Building the Kantorovich potential of three electrons on 8 sites of a square lattice

A finite lattice model has three electrons, at most one per site. The sites are A (0,0), B (1,0), C (2,0), D (2,1), E (3,1), F (1,2), G (2,2), H (3,2):

  A B C
      D E
    F G H

The Coulomb pair energy 120/r is rounded to w = 120, 85, 60, 54, 42, 38, 33 at squared distances r² = 1, 2, 4, 5, 8, 10, 13. The mean occupations are ρ = A 0.3, B 0.2, C 0.2, D 0.4, E 0.5, F 0.5, G 0.5, H 0.4. A plan is a mixture of configurations (lists of occupied sites) with these means, and V is the least mean repulsion of any plan. No quantum state with these occupations has less.

The pair energies are
    B   C   D   E  F   G   H
A 120  60  54  38 54  42  33
B     120  85  54 60  54  42
C         120  85 54  60  54
D             120 85 120  85
E                 54  85 120
F                    120  60
G                        120

Given any potential u on the sites, call a configuration's repulsion minus its sum of u its net energy. If c is the lowest of the 56 net energies, averaging gives V ≥ c + Σ u_i ρ_i. Start from the potential of ρ less the one unit of charge nearest the site (its own first), rounded: u = A 86, B 109, C 122, D 182, E 145, F 124, G 174, H 141. The lowest is AEG, with c = 165 − 86 − 145 − 174 = −240, so V ≥ −240 + 422.7 = 182.7.

If every lowest configuration has at most k electrons in a set S, but ρ(S) > k, raising u on S by δ gains δ(ρ(S) − k), until a fuller configuration ties. Each step scans many sets for an S with a large gain. It lists the configurations that are lowest, then one that ties with them soonest and its present net energy.
1. S = CDEF has ρ = 1.6 but gets 1 from AEG. CEF has 3 there, at 193 − 122 − 145 − 124 = −198, so δ = 42/2 = 21. Now u = (86, 109, 143, 203, 166, 145, 174, 141), c = −261, V ≥ 195.3.
2. S = BCDG has ρ = 1.3 but gets 1 from AEG, CEF, CFH. BEG has 2 there, at 193 − 109 − 166 − 174 = −256, so δ = 5. Now u = (86, 114, 148, 208, 166, 145, 179, 141), c = −266, V ≥ 196.8.
3. S = ABCDFG has ρ = 2.1 but gets 2 from AEG, BEG, CEF, CFH. ADG has 3 there, at 216 − 86 − 208 − 179 = −257, so δ = 9. Now u = (95, 123, 157, 217, 166, 154, 188, 141), c = −284, V ≥ 197.7.
4. S = DEH has ρ = 1.3 but gets 1 from ADG, AEG, BEG, CEF, CFH. DFH has 2 there, at 230 − 217 − 154 − 141 = −282, so δ = 2. Now u = (95, 123, 157, 219, 168, 154, 188, 143), c = −286, V ≥ 198.3.

The lowest configurations can now be mixed into ρ, and such a plan attains the bound:
probability | configuration | repulsion | sum of u
0.3 | DFH | 85 + 85 + 60 = 230 | 516
0.2 | AEG | 38 + 42 + 85 = 165 | 451
0.2 | BEG | 54 + 54 + 85 = 193 | 479
0.1 | ADG | 54 + 42 + 120 = 216 | 502
0.1 | CEF | 85 + 54 + 54 = 193 | 479
0.1 | CFH | 54 + 54 + 60 = 168 | 454
Hence V = 0.3·230 + 0.2·165 + 0.2·193 + 0.1·216 + 0.1·193 + 0.1·168 = 198.3, which is 111.97 below the mean field, Σ_{i<j} w_ij ρ_i ρ_j = 310.27. Relative to that 111.97, the gap was 14% initially, 2.7% after step 1, 1.3% after step 2 and 0.54% after step 3.